Charge transfer with five strictly correlated electrons on 9 sites of a honeycomb lattice

A finite lattice model has five electrons, at most one per site. Along two unit vectors at 60°, the sites are A (2,0), B (2,1), C (3,1), D (0,2), E (1,2), F (3,2), G (1,3), H (2,3), J (0,4):

    A
     B C
  D E   F
     G H
    J

The Coulomb pair energy 36/r is rounded to w = 36, 21, 18, 14, 12, 10 at squared distances r² = 1, 3, 4, 7, 9, 12. For 0 ≤ x ≤ 0.7 the mean occupations are ρ = A 0.5, B 0.8 − x, C 0.6, D 0.1 + x, E 0.7, F 0.3 + x, G 1 − x, H 1 − x, J x. A plan is a mixture of configurations (lists of occupied sites) with these means, and V(x) is the least mean repulsion of any plan.

The pair energies are
   B  C  D  E  F  G  H  J
A 36 21 18 21 14 14 12 10
B    36 21 36 21 21 18 14
C       14 21 36 18 21 12
D          36 12 21 14 18
E             18 36 21 21
F                21 36 14
G                   36 36
H                      21

Lower bounds. For a potential u on the sites, let c be the least of repulsion minus summed u over the 126 configurations. Averaging over a plan gives V(x) ≥ c + Σ u_i ρ_i(x), a line of slope u_D + u_F + u_J − u_B − u_G − u_H. Each u below is optimal at the stated x, and a configuration that attains c is in brackets.
1. At x = 0, u = (9, 52, 22, 0, 44, 22, 51, 35, 7) has c = 238 − 178 = 60 (ABEFG) and Σuρ = 182.7 − 109x, so V ≥ 242.7 − 109x.
2. At x = 0.7, u = (0, 31, 22, 14, 44, 29, 32, 22, 1) has c = 189 − 97 = 92 (ACDFG) and Σuρ = 132.9 − 41x, so V ≥ 224.9 − 41x.
3. Lines 1 and 2 cross at x ≈ 0.26, where u = (0, 38, 20, 5, 44, 21, 40, 22, 0) has c = 199 − 104 = 95 (ABDFG) and Σuρ = 142 − 74x, so V ≥ 237 − 74x.
4. Lines 1 and 3 cross at x ≈ 0.16, where u = (8, 50, 32, 0, 43, 33, 50, 34, 6) has c = 238 − 184 = 54 (ABEFG) and Σuρ = 187.2 − 95x, so V ≥ 241.2 − 95x.
5. Lines 2 and 3 cross at x ≈ 0.37, where u = (0, 32, 22, 13, 44, 29, 32, 22, 0) has c = 199 − 106 = 93 (ABDFG) and Σuρ = 133.6 − 44x, so V ≥ 226.6 − 44x.
6. Lines 1 and 4 cross at x ≈ 0.11, where u = (9, 52, 34, 0, 44, 34, 51, 35, 7) has c = 238 − 190 = 48 (ABEFG) and Σuρ = 193.5 − 97x, so V ≥ 241.5 − 97x.
7. Lines 3 and 5 cross at x ≈ 0.35, where u = (0, 38, 28, 13, 52, 29, 48, 30, 8) has c = 220 − 157 = 63 (ACEFG) and Σuρ = 171.6 − 66x, so V ≥ 234.6 − 66x.
8. Lines 5 and 7 cross at x ≈ 0.36, where u = (0, 38, 28, 13, 50, 29, 44, 28, 6) has c = 220 − 151 = 69 (ACEFG) and Σuρ = 164.2 − 62x, so V ≥ 233.2 − 62x.

Upper bounds. At both ends, and wherever the highest line changes, a plan attains it:
x = 0: 0.3 BCEGH + 0.2 ABFGH + 0.2 ACEGH + 0.1 ABEGH + 0.1 BCDGH + 0.1 BEFGH costs 0.3·264 + 0.2·229 + 0.2·221 + 0.1·251 + 0.1·220 + 0.1·264 = 242.7.
Lines 1 and 6, x = 1.2/12 = 0.1: 0.3 ACEGH + 0.2 BCDGH + 0.1 ABEFG + 0.1 ABFGH + 0.1 BCEGH + 0.1 BEFGH + 0.1 BEFHJ costs 0.3·221 + 0.2·220 + 0.1·238 + 0.1·229 + 0.1·264 + 0.1·264 + 0.1·220 = 231.8.
Lines 6 and 4, x = 0.3/2 = 0.15: 0.3 ACEGH + 0.25 BCDGH + 0.15 BEFHJ + 0.1 ABEFG + 0.1 BEFGH + 0.05 ABFGH + 0.05 ACEFG costs 0.3·221 + 0.25·220 + 0.15·220 + 0.1·238 + 0.1·264 + 0.05·229 + 0.05·220 = 226.95.
Lines 4 and 3, x = 4.2/21 = 0.2: 0.3 ACEGH + 0.2 BCDGH + 0.2 BEFHJ + 0.1 ABEFG + 0.1 ACEFG + 0.1 BDFGH costs 0.3·221 + 0.2·220 + 0.2·220 + 0.1·238 + 0.1·220 + 0.1·221 = 222.2.
Lines 3 and 7, x = 2.4/8 = 0.3: 0.2 ACEFG + 0.2 ACEHJ + 0.2 BDFGH + 0.1 ACEGH + 0.1 BCDGH + 0.1 BDEFG + 0.1 BEFHJ costs 0.2·220 + 0.2·181 + 0.2·221 + 0.1·221 + 0.1·220 + 0.1·243 + 0.1·220 = 214.8.
Lines 7 and 8, x = 1.4/4 = 0.35: 0.3 ACEHJ + 0.25 BDFGH + 0.2 ACEFG + 0.1 BDEFG + 0.05 BCDGH + 0.05 BEFHJ + 0.05 CDEFG costs 0.3·181 + 0.25·221 + 0.2·220 + 0.1·243 + 0.05·220 + 0.05·220 + 0.05·233 = 211.5.
Lines 8 and 5, x = 6.6/18 = 11/30: 1/3 ACEHJ + 4/15 BDFGH + 1/6 ACEFG + 0.1 BDEFG + 1/15 CDEFG + 1/30 BCDFG + 1/30 BEFHJ costs (1/3)·181 + (4/15)·221 + (1/6)·220 + 0.1·243 + (1/15)·233 + (1/30)·221 + (1/30)·220 = 3157/15.
Lines 5 and 2, x = 1.7/3 = 17/30: 4/15 CDEFG + 1/6 ACDFG + 1/6 AEFHJ + 2/15 ACEHJ + 2/15 BDFHJ + 0.1 BDEFJ + 1/30 ACEFJ costs (4/15)·233 + (1/6)·189 + (1/6)·188 + (2/15)·181 + (2/15)·189 + 0.1·211 + (1/30)·188 = 605/3.
x = 0.7: 0.4 CDEFJ + 0.2 ACDFG + 0.2 AEFHJ + 0.1 ADEFG + 0.1 BDFHJ costs 0.4·202 + 0.2·189 + 0.2·188 + 0.1·211 + 0.1·189 = 196.2.
Mixing neighbouring plans attains it in between, so V is exact throughout. Its greatest sag below its end-to-end chord is 7.97, and relative to that the largest gap was 43% with 2 lines, 9.8% with 3, 7.5% with 4, 4.7% with 5 or 6 and 0.68% with 7.

At a kink two potentials are optimal, so their difference stops a combination of counts n from fluctuating:
x | slope | in every optimal plan
0.1 | −109 → −97 | n(CF) = 1
0.15 | −97 → −95 | n(D) − n(BC) = −1
0.2 | −95 → −74 | 17n(D) + 13n(E) + 6n(J) + 4n(A) + 2n(G) = 19, and also n(DE) = 1
0.3 | −74 → −66 | n(AB) = 1
0.35 | −66 → −62 | 2n(G) + n(EHJ) = 3
11/30 | −62 → −44 | n(ADF) − n(G) = 1
17/30 | −44 → −41 | n(DJ) − n(B) = 1
For any bias b between −95 and −74, V(x) − bx is least at x = 0.2.